Proving the ground-state spin of a seven-site cluster with 10 bonds as a site energy varies

The seven sites have one orbital each, and the 10 bonds are 1–2–3–4–5–6, 1–6, 1–7, 2–5, 3–6 and 4–7. The Hamiltonian is H = −t Σ hᵢⱼ + U Σ nᵢ↑nᵢ↓, where hᵢⱼ = Σσ (c†ᵢσ cⱼσ + h.c.) hops along a bond. Here t = 1 and U = 4, so energies are in units of t.

Let H(λ) be this Hamiltonian with the energy of site 7 raised by λ. E(S) is the finite model's lowest energy with five electrons and total spin S. Which spin is lowest at each point of 0 ≤ λ ≤ 3?

Lower bounds are rounded down, intervals where the spin is proved are rounded inwards, and those that contain a crossing outwards. Percentages come from the printed intervals.

Values on a grid prove nothing in between, but each E is a minimum of functions linear in λ, and so is concave. It therefore lies above the chord through any two lower bounds, between their points, and below the straight line ⟨H(λ)⟩ of any one trial state, whose slope is that state's occupation of the shifted sites. The lower bounds below come from verified Cholesky factorizations (the numbers of multiplets are 490 for S = 1/2 and 224 for S = 3/2; 0.7 s in all), and the lines from the lowest state at each point, rounded upwards.

λ | E(1/2) ≥ | line above E(1/2) | E(3/2) ≥ | line above E(3/2) | other spins ≥
0 | −5.8010 | −5.8009 + 0.8109λ | −5.7881 | −5.788 + 0.7164λ | −4.4414
0.15 | −5.6808 | −5.7994 + 0.7915λ | −5.6826 | −5.7861 + 0.6907λ | −4.3495
0.4 | −5.4874 | −5.7892 + 0.7547λ | −5.5156 | −5.7734 + 0.6449λ | −4.2057
1 | −5.0665 | −5.7093 + 0.6429λ | −5.1643 | −5.6886 + 0.5245λ | −3.9095
1.6 | −4.8682 | −5.2773 + 0.2558λ | −4.8863 | −5.5325 + 0.404λ | −3.6805
1.72 | −4.8389 | −5.237 + 0.2316λ | −4.8391 | −5.4953 + 0.3816λ | −3.6420
2 | −4.7810 | −5.1495 + 0.1844λ | −4.7393 | −5.4044 + 0.3326λ | −3.5605
3 | −4.6506 | −4.9253 + 0.0917λ | −4.4779 | −5.0822 + 0.2015λ | −3.3460

The lines above E(1/2) from λ = 2 and 3 meet at λ ≈ 2.4186, at a height of −4.7035. The nearest rival chord, under E(3/2), is at −4.6299 there and clears both ends too, so S = 1/2 on that whole interval. Between λ = 2 and 1.72, the chord under E(3/2) minus the line −5.1495 + 0.1844λ above E(1/2) goes from 0.0414 to −0.006768, which gives S = 1/2 from 2 down to 1.760. Between λ = 0.15 and 0, the chord under E(1/2) minus the line −5.7861 + 0.6907λ above E(3/2) goes from 0.001695 to −0.0149, which gives S = 3/2 from 0.15 down to 0.135. The points were chosen one at a time, each near the middle of a long stretch that was still open. Using every interval's chords and the lines from its two ends, they decide this much:

point added | proved | share of the range left open
0 and 3 | S = 1/2 on (0, 0.03) and (2.51, 3) | 83%
1 | S = 1/2 on (0, 0.06) and (2.32, 3); S = 3/2 on (0.54, 1.3) | 50%
2 | S = 1/2 on (0, 0.06) and (1.83, 3); S = 3/2 on (0.54, 1.4) | 30%
0.4 | S = 1/2 on (0, 0.09) and (1.83, 3); S = 3/2 on (0.2, 1.4) | 18%
1.6 | S = 1/2 on (0, 0.09) and (1.77, 3); S = 3/2 on (0.2, 1.69) | 6.3%
0.15 | S = 1/2 on (0, 0.128) and (1.764, 3); S = 3/2 on (0.135, 1.696) | 2.5%
1.72 | S = 1/2 on (0, 0.128) and (1.724, 3); S = 3/2 on (0.135, 1.72) | 0.37%

The doublet and the quartet cross somewhere in 0.128 ≤ λ ≤ 0.135. At λ = 0.15 their lines' slopes are 0.7915 and 0.6907, so raising λ favours the quartet. The quartet and the doublet cross somewhere in 1.720 ≤ λ ≤ 1.724. At λ = 1.72 their lines' slopes are 0.3816 and 0.2316, so raising λ favours the doublet.